Three-index conditions on a few orbitals: triplet MgSe, (8e, 8o)

The bond length is set to 2.49 Å. H is the Coulomb Hamiltonian of 8 electrons in the 8 natural orbitals of a ³B₂ CASSCF/cc-pVTZ solution, with 19 inner orbitals (10 a₁, 1 a₂, 4 b₁, 4 b₂) kept full. This finite model is defined by its integrals in double precision, and its lower bounds say nothing about the continuum.

Orbitals (C2v labels; main atomic weights; outer means beyond the valence shells):
1 (a₁): σ on Se; Se 4s 87%
2 (b₁): Se 4pπ
3 (a₁): σ on Se; Se 4p 79%, Mg 3s 10%
4 (a₁): σ on Mg; Mg 3s 72%, Mg 3p 18%
5 (b₂): Se 4pπ
6 (a₁): outer Se dσ
7 (b₁), 8 (b₂): outer Se dπ

The determinant Φ with occupations |22211000⟩ and unpaired spins up lies at −2599.5251 hartree. E is H's lowest triplet eigenvalue, in millihartree (mEh) from there, and −E will be called the correlation energy. On which orbitals must T1 and T2′ be imposed to mend the DQG lower bound?

Energy bounds are rounded outwards (lower ones down, upper ones up). The gaps and percentages that follow come from the printed numbers.

⟨H⟩ is linear in the one- and two-electron density matrices (the moments), so its minimum under conditions that every state obeys is a lower bound, here certified in interval arithmetic. The minimizing moments are called the optimum. With annihilators a, occupations n = a†a and their total N, ⟨B†B⟩ ≥ 0 for any linear combination B of monomials aa (D), a†a† (Q) or a†a (G). For aaa (T1) or a†aa (T2), the three-electron terms cancel in ⟨B†B + BB†⟩ ≥ 0. T2′ is ⟨B†B + CC†⟩ ≥ 0, where C is of type a†aa and B adds single annihilators to it. With S_z = S = 1, the sum rules are ⟨X(N↑ − 5)⟩ = ⟨X(N↓ − 3)⟩ = ⟨XS₊⟩ = 0 for X = 1 or a†a.

Full CI (592 ³B₂ functions) gives a state Ψ with the leading weights |22211000⟩ 0.967, |21111110⟩ 0.0058, |12112001⟩ 0.0039, |22011200⟩ 0.0038, |22110101⟩ 0.0027, |20211020⟩ 0.0027 and occupations 1.992, 1.985, 1.966, 1.000, 0.999, 0.022, 0.020, 0.016. Another triplet lies only about 7.6 mEh higher, so an optimum may resemble a mixture of states more than Ψ. Ψ proves E ≤ −43.4311 and is numerically exact, so a lower bound's gap to that is its own slack. DQG gives E ≥ −51.34 in 0.5 s, a gap of 7.9089 mEh, or 18% of the correlation energy.

Restricted to k orbitals, T1 and T2′ are matrices with one row for each operator, or C(2k,3) + 2k C(2k,2) + 2k rows. The DQG optimum, with (uncertified) occupations 1.987, 1.799, 1.957, 1.001, 1.184, 0.028, 0.024, 0.020, violates them by over 10⁻⁵ on 3 of the 28 pairs, 35 of the 56 triples and 67 of the 70 quadruples of orbitals. An eigenvalue is the least value of a condition's mean square over B with coefficients of norm 1. Each line below adds the conditions on one of the most violated sets to DQG, or on all sets of a size at once, as separate matrices.
orbitals | rows | lowest eigenvalue | E ≥ | DQG gap closed
{2,7} | 32 | −0.0027 | −51.28 | 0.8%
{1,5} | 32 | −0.0011 | −51.32 | 0.3%
{2,3,7} | 116 | −0.0039 | −51.22 | 1.5%
{2,6,7} | 116 | −0.0032 | −51.24 | 1.3%
{1,2,7} | 116 | −0.0029 | −51.28 | 0.8%
{2,5,7,8} | 288 | −0.0054 | −50.50 | 11%
{2,3,7,8} | 288 | −0.0046 | −51.07 | 3.4%
{2,3,6,7} | 288 | −0.0043 | −50.80 | 6.8%
{1,2,3,7} | 288 | −0.0043 | −51.01 | 4.2%
all pairs | 896 | – | −51.26 | 1.0%
all triples | 6496 | – | −50.94 | 5.1%

Now grow the best of those quadruples, 2, 5 [Se 4pπ] and 7, 8 [outer Se dπ], by adding each time the orbital that exposes the lowest eigenvalue. The DQG optimum violates T1 on the set. For B = a₇↑a₂↓a₂↑ (braces are anticommutators), {B†, B} = n₂↑n₂↓n₇↑ + (1−n₂↑)(1−n₂↓)(1−n₇↑) = 1 − n₂↑ − n₂↓ − n₇↑ + n₂↑n₂↓ + n₂↑n₇↑ + n₂↓n₇↑ has the mean 0.003 in Ψ, but −0.003 in that optimum.
The DQG optimum violates T2′ on the set. For B = a†₅↓a₇↑a₂↑, {B†, B} = n₂↑(1−n₅↓)n₇↑ + (1−n₂↑)n₅↓(1−n₇↑) = n₅↓ − n₂↑n₅↓ + n₂↑n₇↑ − n₅↓n₇↑ has the mean 0.003 in Ψ, but −0.003 in that optimum. With 288 rows on {2,5,7,8} (0.5 s), E ≥ −50.50: 11% of the DQG gap is closed.

Adding orbital 1, 3, 4 or 6 would expose an eigenvalue of −0.0025, −0.0019, −0.00044 or −0.0016, so 1 [σ on Se] is next. The previous optimum violates T1 on the enlarged set. For B = a₈↑a₇↑a₁↓, {B†, B} = n₁↓n₇↑n₈↑ + (1−n₁↓)(1−n₇↑)(1−n₈↑) = 1 − n₁↓ − n₇↑ − n₈↑ + n₁↓n₇↑ + n₁↓n₈↑ + n₇↑n₈↑ has the mean 0.0036 in Ψ, but −0.0015 in that optimum.
The previous optimum violates T2′ on the enlarged set. For B = a†₁↑a₅↓a₁↓, {B†, B} = (1−n₁↑)n₁↓n₅↓ + n₁↑(1−n₁↓)(1−n₅↓) = n₁↑ − n₁↑n₁↓ − n₁↑n₅↓ + n₁↓n₅↓ has the mean 0.0013 in Ψ, but −0.0010 in that optimum. With 580 rows on {1,2,5,7,8} (0.8 s), E ≥ −50.30: 13% of the DQG gap is closed.

Adding orbital 3, 4 or 6 would expose an eigenvalue of −0.0068, −0.00091 or −0.0032, so 3 [σ on Se] is next. The previous optimum violates T1 on the enlarged set. Take B₁ = a₇↑a₃↓a₃↑ and B₂ = a₇↑a₂↓a₂↑.
rounded mean of | Ψ | optimum
{B₁†, B₁} = n₃↑n₃↓n₇↑ + (1−n₃↑)(1−n₃↓)(1−n₇↑) = 1 − n₃↑ − n₃↓ − n₇↑ + n₃↑n₃↓ + n₃↑n₇↑ + n₃↓n₇↑ | 0.0110 | 0.0099
{B₂†, B₂} = n₂↑n₂↓n₇↑ + (1−n₂↑)(1−n₂↓)(1−n₇↑) | 0.0030 | 0.0008
{B₁†, B₂} = [n₇↑ + (1−n₇↑)]a†₃↑a†₃↓a₂↓a₂↑ = a†₃↑a†₃↓a₂↓a₂↑ | 0.0039 | 0.0039
In the last column the cross term's size exceeds the Cauchy–Schwarz limit √(0.0099×0.0008) = 0.0028. For B = B₁ − 2B₂, ⟨B†B + BB†⟩ = 0.0099 + 4×0.0008 − 4×0.0039 = −0.0025, against 0.0074 in Ψ.
The previous optimum violates T2′ on the enlarged set. Take B₁ = a†₅↓a₅↑a₃↑ and B₂ = a†₁↓a₈↑a₅↑.
rounded mean of | Ψ | optimum
{B₁†, B₁} = n₃↑n₅↑(1−n₅↓) + (1−n₃↑)(1−n₅↑)n₅↓ = n₅↓ + n₃↑n₅↑ − n₃↑n₅↓ − n₅↑n₅↓ | 0.9765 | 0.8163
{B₂†, B₂} = (1−n₁↓)n₅↑n₈↑ + n₁↓(1−n₅↑)(1−n₈↑) | 0.0035 | 0.0031
{B₁†, B₂} = [n₅↑ + (1−n₅↑)]a†₁↓a†₃↑a₈↑a₅↓ = a†₁↓a†₃↑a₈↑a₅↓ | 0.0506 | 0.0548
In the last column the cross term's size exceeds the Cauchy–Schwarz limit √(0.8163×0.0031) = 0.0503. For B = B₁ − 12B₂, ⟨B†B + BB†⟩ = 0.8163 + 144×0.0031 − 24×0.0548 = −0.0525, against 0.2661 in Ψ. With 1,024 rows on {1,2,3,5,7,8} (1.1 s), E ≥ −48.72: 33% of the DQG gap is closed.

Adding orbital 4 or 6 would expose an eigenvalue of −0.0023 or −0.0056, so 6 [outer Se dσ] is next. With 1,652 rows on {1,2,3,5,6,7,8} (2.6 s), E ≥ −45.181: 78% of the DQG gap is closed.

Orbital 4 [σ on Mg] comes last. With 2,496 rows on {1,2,3,4,5,6,7,8} (7.4 s), E ≥ −43.5741: 98% of the DQG gap is closed, and 0.1430 mEh (0.33% of the correlation energy) is left.

So 7 of the 8 orbitals, with 66% of the rows, bring 79% of what all 8 gain.